Onsager's bound for 40 ions in a round harmonic trap

40 classical point ions move in three dimensions: 20 of kind A (charge q = 1, stiffness s = 1) and 20 of kind B (charge q = 3, stiffness s = 2). A pair at distance r has the energy qq′/r, and the trap gives each particle qsρ²/2, where ρ is its distance from the centre. Enclose the lowest energy E₀.

Bounds are rounded outwards (lower ones down, upper ones up). Percentage gaps come from the printed bounds.

Onsager's idea is to smear each charge over a ball of radius a. By Newton's theorem that can only lower the repulsions, and it adds the self-energy 3q²/(5a). The result is a charged fluid, whose energy is convex in its density, so it can't lie below the fluid's equilibrium.

The fluid. A layer that encloses the charge y balances at ρ³ = y/s, and adds (3/2)(sy²)^(1/3) per unit charge, whose integral is 0.9(sy⁵)^(1/3). Stiffer kinds lie inside, with empty gaps between them.
kind | y | ρ | energy
B | 0 to 60 | 0 to 3.107 | 1042.73
A | 60 to 80 | 3.915 to 4.309 | 509.16
The total is 1551.89.

Smearing also raises a particle's trap energy by (3/10)qsa². The two costs are least at a³ = q/s, when the ball has the fluid's density, and then total 0.9q²/a. The table uses the unrounded a.
kind | a | cost each | cost in all
A | 1 | 0.9 | 18.00
B | 1.1447 | 7.076 | 141.52
Subtracting 159.52 gives E₀ ≥ 1392.37.

The best of 300 numerical descents gives 1392.37 ≤ E₀ ≤ 1401.29. Its particles lie at these ρ:
kind | fluid | crystal | 2a | median distance to the nearest particle of any kind
A | 3.91–4.31 | 20 at 4.02–4.06 | 2.00 | 2.26
B | 0.00–3.11 | 1 at 0.01, 19 at 2.26–2.37 | 2.29 | 1.79

Overlapping balls account for 6.1% of the gap (uncertified, from unrounded values): 56 BB pairs within 2.29, the closest at 1.77. The rest is the smeared crystal's energy above the fluid's. Relative to the correlation energy, 150.6, by which the crystal undercuts the 1551.89 of the fluid, the gap is 5.9%. Other shapes, each at its best size, do no better:
smearing | lower bound | gap
hollow spheres | 1384.4 | 11%
Gaussian clouds | 1386.9 | 9.6%
balls of one radius, 1.126 | 1392.06 | 6.1%

By the virial theorem the trap holds a third of E₀, so in any ground state its energy is between 464.12 and 467.10.